Band minimum with Rashba spin–orbit coupling and a Zeeman term, in a square lattice with plane group p4

A spin-½ particle in the infinite plane has H = p² + 0.8 p₁σy − 0.8 p₂σx + 0.3 σz + V, where p₁ and p₂ are the components of −i∇ along ∇x and across it (on the side of ∇y), and

V = −0.4 C₁ − 0.5 C₂ + 0.3 C₃
C₁ = cos 2x + cos 2y
C₂ = cos(2x + y) + cos(x − 2y)
C₃ = cos(2x − y) + cos(x + 2y)

Lengths are in units of a/2π and energies of (2πħ/a)²/2m, for a square of side a. Reciprocal vectors G = (h, j) have integer entries, and |G|² = h² + j². Bound its least energy E₁ over all Bloch vectors.

Bounds are rounded outwards (lower ones down, upper ones up), and squared distances are rounded up. Percentages come from the printed numbers.

Term by term V ≥ −(0.4×2 + 0.5×2 + 0.3×2) = −2.4, and subdividing the cell proves V ≥ v = −1.21. First bound E₀, the least energy of p² + V, whose eigenfunction is positive and so fully symmetric.

function | t = p² | mean square
f₁ = 1 | 0 | 1
f₂ = cos x + cos y | 1 | 1
f₃ = cos x cos y | 2 | 1/4
f₄ = cos 2x + cos 2y | 4 | 1
f₅ = cos(2x + y) + cos(x − 2y) | 5 | 1
f₆ = cos(2x − y) + cos(x + 2y) | 5 | 1
f₇ = cos(3x − y) + cos(x + 3y) | 10 | 1
f₈ = cos(3x − 2y) + cos(2x + 3y) | 13 | 1
f₉ = cos 4x + cos 4y | 16 | 1
f₁₀ = cos(4x + y) + cos(x − 4y) | 17 | 1
f₁₁ = cos 3x cos 3y | 18 | 1/4
f₁₂ = cos(4x + 2y) + cos(2x − 4y) | 20 | 1

C₁f₁ = f₄
C₂f₁ = f₅
C₃f₁ = f₆
Vf₁ = −0.4 f₄ − 0.5 f₅ + 0.3 f₆
C₁f₅ = (1/2) f₂ + (1/2) f₆ + (1/2) f₈ + (1/2) f₁₀
C₂f₅ = f₁ + f₇ + (1/2) f₁₂
C₃f₅ = f₃ + (1/2) f₄ + (1/2) f₉ + f₁₁
Vf₅ = −0.5 f₁ − 0.2 f₂ + 0.3 f₃ + 0.15 f₄ − 0.2 f₆ − 0.5 f₇ − 0.2 f₈ + 0.15 f₉ − 0.2 f₁₀ + 0.3 f₁₁ − 0.25 f₁₂

Orthogonal to f₁ and f₅, p² + V ≥ t + v ≥ 1 − 1.21 = −0.21. So E = −0.221 is a lower bound if the Schur complement of p² + V − E on f₁ and f₅ is nonnegative. Each other function lowers that by at most the product of its couplings over t + v − E, which leaves [[a, b], [b, c]], with
a = 0.221 − 0.16/3.011 − 0.09/4.011 ≥ 0.1454
c = 5.221 − 0.04/0.011 − 0.0225/1.011 − 0.0225/3.011 − 0.04/4.011 − 0.25/9.011 − 0.04/12.011 − 0.0225/15.011 − 0.04/16.011 − 0.0225/17.011 − 0.0625/19.011 ≥ 1.5052
|b| = |−0.5 + 0.06/3.011 + 0.06/4.011| ≤ 0.4652
As a > 0 and ac ≥ b², E₀ ≥ −0.221. From above, f₁ + u f₅ has energy (−u + 5 u²)/(1 + u²), and u = 0.099 gives E₀ ≤ −0.049. More functions give −0.0999 ≤ E₀ ≤ −0.0998.

Without V the least energy is min [p² − √(0.64 p² + 0.09)] = −0.300625, so E₁ ≥ −1.511. Multiplying the minimizing spinor plane wave by that eigenfunction gives E₁ ≤ E₀ − 0.300625 ≤ −0.400. Completing squares, H = (p₁ + 0.4σy)² + (p₂ − 0.4σx)² − 0.32 + 0.3σz + V. A gauge field, even a matrix one, can't bring the kinetic energy below that of the spinor's modulus, so this diamagnetic inequality gives E₁ ≥ E₀ − 0.32 − 0.3 ≥ −0.720. Or give a share s of p² to the spin terms and the rest to V, and add the two parts' least energies. These rows include the best of s = 0.1, 0.2, …, 0.9:

s | spin part ≥ | lattice part ≥ | E₁ ≥
0.4 | −0.457 | −0.159 | −0.616
0.6 | −0.352 | −0.224 | −0.576
0.8 | −0.313 | −0.375 | −0.688

V's symmetries, with the spin turned to match, leave 1/4 of the zone, a triangle with corners Γ = (0, 0), M = (1/2, 1/2) and M′ = (1/2, −1/2). Keep 138 spinor waves, and use H ≥ p² − 0.8 |p| − 1.51 on the rest, with |p| ≥ |G| − max |k|, in a Schur complement at energy 0.5, to get a lower matrix. Cut the domain into cells, and let μ be the lower matrix's least eigenvalue at k, which is at most the lowest band there. For any point c, μ − |k − c|² is concave in k, so its least value at the corners bounds the whole cell. With rounded entries, eight triangles give E₁ ≥ −0.428:

corners | μ there | c | squared distance to c | least difference
Γ, (1/8, 1/8), (1/4, 0) | −0.413, −0.413, −0.410 | (0.12, 0.01) | 0.015, 0.014, 0.017 | −0.428
Γ, (1/4, 0), (1/8, −1/8) | −0.413, −0.410, −0.413 | (0.12, −0.01) | 0.015, 0.017, 0.014 | −0.428
(1/8, −1/8), (1/4, 0), (1/4, −1/4) | −0.413, −0.410, −0.399 | (0.22, −0.1) | 0.010, 0.011, 0.024 | −0.423
(1/8, 1/8), (1/4, 1/4), (1/4, 0) | −0.413, −0.399, −0.410 | (0.22, 0.1) | 0.010, 0.024, 0.011 | −0.423
(1/4, −1/4), (1/2, 0), M′ | −0.399, −0.369, −0.272 | (0.34, −0.16) | 0.017, 0.052, 0.142 | −0.421
(1/4, 0), (1/4, 1/4), (1/2, 0) | −0.410, −0.399, −0.369 | (0.29, 0.1) | 0.012, 0.025, 0.055 | −0.424
(1/4, 0), (1/2, 0), (1/4, −1/4) | −0.410, −0.369, −0.399 | (0.29, −0.1) | 0.012, 0.055, 0.025 | −0.424
(1/4, 1/4), M, (1/2, 0) | −0.399, −0.272, −0.369 | (0.34, 0.16) | 0.017, 0.142, 0.052 | −0.421

Ritz's value at (3/32, −1/16), found by the bisection below, gives E₁ ≤ −0.412722. The slack is the distance to the best upper bound, as a share of E₀ − E₁ ≈ 0.313. Now bisect the worst cell repeatedly, each half keeping its parent's bound if that is better. Here the corner values and distances aren't rounded.

method | E₁ ≥ | slack | time
diamagnetic | −0.720 | 98% | –
sharing, s = 0.6 | −0.576 | 52% | –
one triangle | −0.542 | 41% | 17 ms
eight triangles | −0.427 | 4.6% | 0.2 s
30 triangles | −0.4164 | 1.2% | 0.7 s
120 triangles | −0.41303 | 0.098% | 2.9 s
500 triangles | −0.412754 | 0.010% | 11 s

So −0.412754 ≤ E₁ ≤ −0.412722. At Γ the band is at least −0.41254, so the minimum isn't there. The spin terms gain between 1.04 and 1.05 times what they do without V. At other couplings:

spin–orbit terms times | E₀ − E₁ | without V | a near-best k
0.5 | [0.302, 0.303] | 0.300 | (0, 0)
1 | [0.312, 0.313] | 0.301 | (0.09, −0.06)
1.5 | [0.450, 0.451] | 0.423 | (0.50, 0.27)